Two-sided Dirac bounds for a muon bound to an exponential Cf nucleus

In the continuum in three dimensions (ħ = c = 1, unit mass), the radial Dirac equations are G′ + κG/r = (1 + E − V)F and F′ − κF/r = (1 − E + V)G, with V = −0.715[1/r − (1/r + 0.55)e^(−1.1r)]. This models a fixed nucleus with Z = 98, with rounded parameters and no other forces, and mc² is taken as 105.7 MeV. Bound the lowest level above −1 for κ = −1 (1s1/2), κ = −2 (2p3/2) and κ = 1 (2p1/2). Errors are relative to the binding energy 1 − E.

Bounds are rounded outwards (lower ones down, upper ones up). Errors come from the printed numbers.

Eliminating F shows that Q = ∫[(G′ + κG/r)²/(1 + E − V) + (1 − E + V)G²] dr vanishes on an eigenfunction. Its denominator is positive for E > −1, as V ≤ 0. Completing the square with any guess y(r) for −F/G gives Q ≥ ∫(1 + y²)(L − E)G² dr, where L = V + (1 − y² + y′ − 2κy/r)/(1 + y²). So E ≥ inf L. Since Q falls as E rises, any G with Q < 0 at a trial energy under 1 puts a level below it (Talman's minimax). Averages are taken in G². From a simple start, and with coefficients from convex optimization, each step adds the term that does best and can be rounded and proved in interval arithmetic, with near ties going to the shorter formula. A few of the others, picked by rank, are compared with it, using unrounded and uncertified optima. The tables give L at a few radii, the lower bound's error, and the time to round and prove it. Errors are measured from the middle of a validated node count's interval.

Take κ = −1 (1s1/2). As V ≥ −0.715/r, E ≥ √(1 − 0.715²) ≥ 0.699 (126%).
1. With y = 0.2, L = V + (0.96 + 0.4/r)/1.04 ≥ 0.834, tightest at r ≈ 2.6.
2. Adding e^(−0.5r) removes 88% of the error. That gain would be 96% as large with r/(1 + r²) and 43% with r e^(−2r). With y = 0.226 − 0.226e^(−0.5r), y′ + 2y/r = 0.452/r + 0.113(r − 4)e^(−0.5r)/r and L ≥ 0.863, tightest at r ≈ 3.3.
3. Adding e^(−r) removes 84% of the error. That gain would be 98% as large with r/√(25 + r²) and 72% with r/(1 + r²). With y = 0.231 − 0.2768e^(−0.5r) + 0.046e^(−r), y′ + 2y/r = 0.462/r + 0.1384(r − 4)e^(−0.5r)/r + 0.046(2/r − 1)e^(−r) and L ≥ 0.86627, tightest at r ≈ 1.4 and 4.5.
4. Adding r e^(−0.2r) removes 53% of the error. That gain would be 67% as large with r/(25 + r²) and 9.9% with r/√(4 + r²). With y = 0.2598 − 0.304e^(−0.5r) + 0.0442e^(−r) − 0.0134r e^(−0.2r), y′ + 2y/r = 0.5196/r + 0.152(r − 4)e^(−0.5r)/r + 0.0442(2/r − 1)e^(−r) + 0.00268(r − 15)e^(−0.2r) and L ≥ 0.8666, tightest at r ≈ 1.8 and 4.9.
A node count gives 0.86689847 < E < 0.86689848.
step | L(0.7) | L(1.9) | L(3.5) | L(5.8) | L(10) | error | time
1 | 1.106 | 0.844 | 0.841 | 0.867 | 0.890 | 25% | 10 ms
2 | 0.8938 | 0.8672 | 0.8631 | 0.8667 | 0.8760 | 2.9% | 0.2 s
3 | 0.86851 | 0.86647 | 0.86650 | 0.86680 | 0.87316 | 0.47% | 0.2 s
4 | 0.87047 | 0.86661 | 0.86678 | 0.86670 | 0.86791 | 0.22% | 0.4 s
G = r e^(−0.36r) has ⟨V⟩ ≈ −0.192769 and ⟨0.36²/(1.8702 − V)⟩ ≈ 0.062911, whose sum is below −0.1298, so E ≤ 0.8702 (2.5%). G = r e^(−0.471√(r² + 6.25)) has ⟨V⟩ ≈ −0.200140833 and ⟨(0.471r/√(6.25 + r²))²/(1.866906 − V)⟩ ≈ 0.067046306, whose sum is below −0.133094, so E ≤ 0.866906 (0.0057%). The Schrödinger equation gives about 0.86810, rest mass included, which these bounds exclude even without the node count.

Take κ = −2 (2p3/2). As V ≥ −0.715/r, E ≥ √(1 − (0.715/2)²) ≥ 0.9339 (10%).
1. With y = 0.17, L = V + (0.9711 + 0.68/r)/1.0289 ≥ 0.9351, tightest at r ≈ 5.2.
2. Adding e^(−0.5r) removes 91% of the error. That gain would be 76% as large with r e^(−0.1r). With y = 0.1664 − 0.166e^(−0.5r), y′ + 4y/r = 0.6656/r + 0.083(r − 8)e^(−0.5r)/r and L ≥ 0.93961, tightest at r ≈ 6.3.
3. Adding r e^(−0.2r) removes 71% of the error. That gain would be 84% as large with r/√(400 + r²). With y = 0.1742 − 0.174e^(−0.5r) − 0.00362r e^(−0.2r), y′ + 4y/r = 0.6968/r + 0.087(r − 8)e^(−0.5r)/r + 0.000724(r − 25)e^(−0.2r) and L ≥ 0.93994, tightest at r ≈ 3.5, 8.4 and 25.
A node count gives 0.94007297 < E < 0.94007298.
step | L(2) | L(4.3) | L(7.1) | L(11) | L(20) | error | time
1 | 1.0000 | 0.9362 | 0.9364 | 0.9389 | 0.9411 | 8.3% | 20 ms
2 | 0.94229 | 0.93969 | 0.93964 | 0.94053 | 0.94275 | 0.77% | 0.1 s
3 | 0.94231 | 0.94002 | 0.93998 | 0.94000 | 0.93999 | 0.22% | 0.2 s
G = r² e^(−0.32r) has ⟨V⟩ ≈ −0.1096587 and ⟨0.32²/(1.94033 − V)⟩ ≈ 0.0499811, whose sum is below −0.05967, so E ≤ 0.94033 (0.43%). G = r² e^(−0.352√(r² + 6.25)) has ⟨V⟩ ≈ −0.111633280 and ⟨(0.352r/√(6.25 + r²))²/(1.9400793 − V)⟩ ≈ 0.051712507, whose sum is below −0.0599207, so E ≤ 0.9400793 (0.011%).

Take κ = 1 (2p1/2).
1. With y = −1.29/r + 0.15, y′ − 2y/r = 3.87/r² − 0.3/r and L ≥ 0.9298, tightest at r ≈ 5.2.
2. Adding r/(1 + r²) removes 96% of the error. That gain would be 95% as large with 1/(0.2 + r). With y = −1.28/r + 0.1796 − 0.255r/(1 + r²), y′ − 2y/r = 3.84/r² − 0.3592/r + 0.255(1 + 3r²)/(1 + r²)² and L ≥ 0.93691, tightest at r ≈ 4.7 and 20.
3. Adding e^(−0.5r) removes 38% of the error. That gain would be 90% as large with r e^(−0.2r). With y = −1.23/r + 0.178 − 0.2886r/(1 + r²) − 0.022e^(−0.5r), y′ − 2y/r = 3.69/r² − 0.356/r + 0.2886(1 + 3r²)/(1 + r²)² + 0.011(4 + r)e^(−0.5r)/r and L ≥ 0.93702, tightest at r ≈ 1.6, 5.0 and 11.
A node count gives 0.9371986 < E < 0.9371987.
step | L(2) | L(4) | L(6.7) | L(10) | L(20) | error | time
1 | 0.9887 | 0.9325 | 0.9313 | 0.9363 | 0.9444 | 12% | 0.1 s
2 | 0.93872 | 0.93702 | 0.93712 | 0.93712 | 0.93691 | 0.46% | 0.2 s
3 | 0.93746 | 0.93713 | 0.93707 | 0.93704 | 0.93726 | 0.28% | 0.5 s
G = r² e^(−0.34r) has ⟨V⟩ ≈ −0.1157614 and ⟨(3/r − 0.34)²/(1.93742 − V)⟩ ≈ 0.0531783, whose sum is below −0.06258, so E ≤ 0.93742 (0.35%). G = r^2.23 e^(−0.379r) has ⟨V⟩ ≈ −0.11634719 and ⟨(3.23/r − 0.379)²/(1.937211 − V)⟩ ≈ 0.05355775, whose sum is below −0.062789, so E ≤ 0.937211 (0.020%).

Without the node counts, the best bounds above put E(−2) − E(−1) between 7.719 and 7.767 MeV, and E(1) − E(−2) between −0.324 and −0.288 MeV, which fixes the sign of this spin–orbit splitting.